Weighted cluster bounds for the extended Hubbard model on the kagome lattice at n = 5/3

Spin-½ electrons move on an infinite two-dimensional lattice with sites A, B and C in each cell. Each cell's bonds, with the far end's cell offset in brackets, are A–B, A–C, B–C, B–A(1,0), C–A(0,1), B–C(1,−1). Each site has four bonds.

  H = Σ_bonds [−t T_ij + V n_i n_j] + Σ_sites U d_i,

with T_ij = Σ_σ (c†_iσ c_jσ + h.c.), n_i = n_i↑ + n_i↓ and d_i = n_i↑ n_i↓. Here t = 1, V = 2 and U = 2. There are n = 5/3 electrons per site, or 5 per cell, and e is the ground-state energy per site. How well do clusters of 2 to 9 sites bound e from below?

Bounds are rounded outwards (lower ones down, upper ones up), and levels are rounded down unless marked “about”. Unless stated otherwise, gaps and percentages come from the printed numbers.

Single bonds. Sharing each site's terms equally among its bonds writes H as a sum of two-site operators h.
  6 per cell: h = −T_12 + 2 n_1 n_2 + 0.5(d_1 + d_2). Its covalent and even ionic singlets form [[2, −2], [−2, 0.5]]. With N = 0 to 4 electrons the lowest levels are 0, −1, 1.25 − 0.25√73 ≥ −0.8861, 3.5 and 9.
A bond holds N = 10/3 on average, and the cheapest mixture has N = 3 and 4, with weights 2/3 and 1/3, so e ≥ 2 × [2/3 × (3.5) + 1/3 × (9)] ≥ 10.6666.

Upper bounds come from trial states. Uncorrelated sites, filled at random so as to minimize just the on-site terms, have energy 112/9. A Hartree–Fock state in a tripled cell (local spins up to 0.33, hardly any net spin, densities that differ by up to 0.57 on equivalent sites) gives e ≤ 11.6133. Separate strips holding 8/9 of the bonds, in matrix-product states of bond dimension 120, give e ≤ 11.6073. A gap is the distance from a lower bound to 11.6073, relative to the energy 112/9 − 11.6073 ≈ 0.8371 gained over the uncorrelated sites.

Anderson's clusters. Averaging a ground state over the lattice's symmetries keeps its energy and gives equivalent terms equal means. All sites are equivalent. So if a cluster operator h has the same total coefficient, for each type of term, as one cell of H − μ Σ n_i, then 3e − 5μ = ⟨h⟩, which is at least the lowest level λ of h over all sectors of particle number and Sᶻ. Each bound has its own best μ, and a cluster's means refer to a mixture of the lowest states of h with the right density. The table gives the lower bound on e when each total is shared equally, and when the shares are optimized. Sites are named by position, so B10 is site B of cell (1,0).
row | sites | shape | bonds | largest sector | equal weights | optimized | gap | seconds
(a) | A00 B00 C00 | triangle | 3 | 9 | 11.3333 | 11.3333 | 33% | <0.1
(b) | A00 B00 C00 A01 | triangle, one dangling site | 4 | 36 | 9.1985 | 11.3673 | 29% | 0.1
(c) | A01 B01 C01 C10 A11 | two triangles | 6 | 100 | 8.4888 | 11.4401 | 20% | 0.1
(d) | A01 B01 C01 A02 C10 A11 | two triangles, one dangling site | 7 | 400 | 8.2599 | 11.4451 | 19% | 0.7
(e) | A01 B01 C01 A10 B10 C10 A11 | three triangles | 9 | 1225 | 9.1547 | 11.4855 | 15% | 2
(f) | A01 B01 C01 A02 B02 C10 A11 C11 | two triangles, 6-ring | 10 | 4900 | 9.6768 | 11.4489 | 19% | 13
(g) | A01 B01 C01 A02 C10 A11 B11 C11 | three triangles, one dangling site | 10 | 4900 | 9.1059 | 11.4856 | 15% | 9
(h) | A01 B01 C01 A10 B10 C10 A11 B11 C11 | four triangles | 12 | 15876 | 9.6209 | 11.5085 | 12% | 30
With equal weights (b), (c), (d), (e), (f), (g) and (h) each lose to some smaller cluster. Optimized, (b) with 4 sites beats every equal-weight row.

Number the sites as listed, from 1. Row (b) has bonds 12 13 23 34. Its optimized weights, at μ = 17.92, round to
  h = −1.79 T_12 − 3.58(T_13 + T_23)/2 − 0.63 T_34 + 3.95(d_1 + d_2)/2 + 2.1 d_3 − 0.05 d_4 + 1.98 n_1 n_2 + 9.4(n_1 n_3 + n_2 n_3)/2 + 0.62 n_3 n_4 − 30.29(n_1 + n_2)/2 − 22.15 n_3 − 1.32 n_4.
With 0, 1, 2, … electrons the lowest levels are about 0.00, −23.19, −43.78, −50.83, −55.38, −55.509, −55.506, −55.500, −53.52. The proved minimum gives e ≥ [−55.5088 + 17.92 × 5]/3 ≥ 11.3637. A separate certificate, not shown, has less rounded coefficients, and its own minimum over all particle numbers gives 11.3673.

Row (c) has bonds 12 13 23 24 25 45. Its optimized weights, at μ = 17.68, round to
  h = −4.46(T_12 + T_23 + T_24 + T_25)/4 − 1.54(T_13 + T_45)/2 + 2.62(d_1 + d_3 + d_4 + d_5)/4 + 3.38 d_2 + 8.93(n_1 n_2 + n_2 n_3 + n_2 n_4 + n_2 n_5)/4 + 3.07(n_1 n_3 + n_4 n_5)/2 − 31.85(n_1 + n_3 + n_4 + n_5)/4 − 21.19 n_2.
The levels are about 0.00, −21.58, −39.85, −44.28, −48.42, −51.54, −54.037, −54.073, −54.086, −54.083, −52.08. The proved minimum gives e ≥ [−54.0857 + 17.68 × 5]/3 = 11.4381. A separate certificate with less rounded coefficients gives 11.4401.

Row (d) has bonds 12 13 23 25 26 34 56. Its optimized weights, at μ = 17.83, round to
  h = −1.18 T_12 − 0.88 T_13 − 1.26 T_23 − 1.88(T_25 + T_26)/2 − 0.13 T_34 − 0.67 T_56 + 0.63 d_1 + 3.39 d_2 + 0.58 d_3 − 0.01 d_4 + 1.41(d_5 + d_6)/2 + 1.79 n_1 n_2 + 1.42 n_1 n_3 + 2.59 n_2 n_3 + 4(n_2 n_5 + n_2 n_6)/2 + 0.92 n_3 n_4 + 1.28 n_5 n_6 − 7 n_1 − 20.22 n_2 − 10.48 n_3 − 1.8 n_4 − 13.99(n_5 + n_6)/2.
The levels are about 0.00, −20.64, −37.97, −43.53, −48.42, −51.83, −54.26, −54.58, −54.824, −54.821, −54.817, −54.808, −52.98. The proved minimum gives e ≥ [−54.8236 + 17.83 × 5]/3 ≥ 11.4421. A separate certificate with less rounded coefficients gives 11.4451.

Row (e) has bonds 12 13 23 26 27 45 46 56 67. In its certificate, at μ = 17.92, h is the sum over rows of the coefficient times the average of the operators.
operators | equal share | mean at equal shares (uncertified) | optimized coefficient, rounded
T_ij, total −6:
  T_12, T_23, T_46, T_56 | 4/9 | 0.27 | −4.06
  T_13, T_45 | 2/9 | −0.03 | −1.41
  T_26 | 1/9 | 1.63 | −0.25
  T_27, T_67 | 2/9 | 0.08 | −0.28
d_i, total 6:
  d_1, d_3, d_4, d_5 | 4/7 | 0.98 | −0.35
  d_2, d_6 | 2/7 | 0.21 | 4.97
  d_7 | 1/7 | 0.99 | 1.38
n_i n_j, total 12:
  n_1 n_2, n_2 n_3, n_4 n_6, n_5 n_6 | 4/9 | 1.72 | 2.8
  n_1 n_3, n_4 n_5 | 2/9 | 3.93 | 0.85
  n_2 n_6 | 1/9 | 0.35 | 3.81
  n_2 n_7, n_6 n_7 | 2/9 | 1.73 | 4.54
n_i, total −53.76:
  n_1, n_3, n_4, n_5 | 4/7 | 1.98 | −10.95
  n_2, n_6 | 2/7 | 0.87 | −33.67
  n_7 | 1/7 | 1.99 | −9.14
The levels are about 0.00, −17.24, −31.71, −41.49, −48.90, −50.60, −52.26, −53.70, −55.06, −55.131, −55.144, −55.145, −55.144, −55.100, −53.52. The proved minimum gives e ≥ [−55.1451 + 17.92 × 5]/3 ≥ 11.4849. A separate certificate with less rounded coefficients gives 11.4855. Equal weights let ⟨n_1 n_3⟩ exceed ⟨n_2 n_6⟩ by 3.58, and the optimum brings both to about 2.69.

Reweighting (e) gains 2.3308, or 95% of its gap at equal weights. By the unrounded bounds of separate runs, reweighting only n_i gives 98% of that gain, only n_i n_j gives 96%, only d_i gives 83% and only T_ij gives 20%. Reweighting all but n_i gives 97%, all but n_i n_j gives 99%, all but d_i gives 99% and all but T_ij gives 99%.

The gap 0.1218 of (e) splits among the terms of H by the difference of their uncertified means:
term | coefficient per site | mean in the bound | in the best trial state | part of the gap
T_ij | −2 | 0.321 | 0.298 | 0.046
d_i | 2 | 0.689 | 0.685 | −0.008
n_i n_j | 4 | 2.687 | 2.708 | 0.084

Result: 11.5085 ≤ e ≤ 11.6073, a gap of 12%. The lower bound comes from row (h), by a separate certificate that is not shown.